Zero-energy scattering off a soft barrier

(a) In three dimensions H = −∇² + V (ħ²/2m = 1), with V = 6 + 6r − 12r² for r < 1 and V = 0 beyond. The regular zero-energy solution with ℓ = 0 has the radial part 1 − a/r outside. Enclose a.
(b) As in (a), with V = 6 + 12r − 18r² in place of 6 + 6r − 12r².

Bounds are rounded outwards (lower ones down, upper ones up). Gaps and percentages come from the rounded numbers as printed.

(a) Write that part as f. Then f + Kf = 1, where K takes each rⁿ in Vf to (n + 3 − rⁿ⁺²)/((n + 2)(n + 3)). K is positive for the product (f, g) = ∫Vfg r²dr, and a = (1, (1 + K)⁻¹1). The Born terms are mₖ = (1, Kᵏ1).

m₀ = (1, 1) = 2 + 3/2 − 12/5 = 11/10. As K ≥ 0, a ≤ 11/10 = 1.1.

K1 = 2 − r² − r³/2 + 3r⁴/5, so m₁ = (1, K1) = 4 + 3 − 6 − 3/2 + 9/5 + 6/5 − 4/5 = 17/10. Schwinger's a ≥ 2(1, g) − (g, (1 + K)g) with constant g gives a ≥ m₀²/(m₀ + m₁) = (11/10)²/(14/5) = 121/280 > 0.4321.

m₂ = (K1, K1) = 8 + 6 − 72/5 − 6 + 282/35 + 63/10 − 9/2 − 213/100 + 249/275 + 39/50 − 108/325 = 268297/100100. The same step on m₀ − a = (1, K(1 + K)⁻¹1) gives a ≤ m₀ − m₁²/(m₁ + m₂) = 11/10 − (17/10)²/(438467/100100) < 0.4403.

So 0.4321 ≤ a ≤ 0.4403, a gap of 1.9% of a itself. Numerically (uncertified) a ≈ 0.43911. On the same scale the lower bound misses it by 1.6%, and the upper bounds 1.1000 and 0.4403 by 151% and 0.27%. The partial sums of the Born series Σ(−1)ᵏmₖ are 1.10, −0.600 and 2.08, and it diverges, since its terms have begun to grow.

(b) m₀ = (1, 1) = 2 + 3 − 18/5 = 7/5. As K ≥ 0, a ≤ 7/5 = 1.4.

K1 = 5/2 − r² − r³ + 9r⁴/10, so m₁ = (1, K1) = 5 + 15/2 − 51/5 − 3 + 57/35 + 18/5 − 9/5 = 191/70. Schwinger's a ≥ 2(1, g) − (g, (1 + K)g) with constant g gives a ≥ m₀²/(m₀ + m₁) = (7/5)²/(289/70) = 686/1445 > 0.4747.

m₂ = (K1, K1) = 25/2 + 75/4 − 57/2 − 15 + 9 + 21 − 133/15 − 141/25 − 117/550 + 351/100 − 729/650 = 116239/21450. The same step on m₀ − a = (1, K(1 + K)⁻¹1) gives a ≤ m₀ − m₁²/(m₁ + m₂) = 7/5 − (191/70)²/(611684/75075) < 0.4863.

So 0.4747 ≤ a ≤ 0.4863, a gap of 2.4% of a itself. Numerically (uncertified) a ≈ 0.48436. On the same scale the lower bound misses it by 2.0%, and the upper bounds 1.4000 and 0.4863 by 189% and 0.40%. The partial sums of the Born series Σ(−1)ᵏmₖ are 1.40, −1.33 and 4.09, and it diverges, since its terms have begun to grow.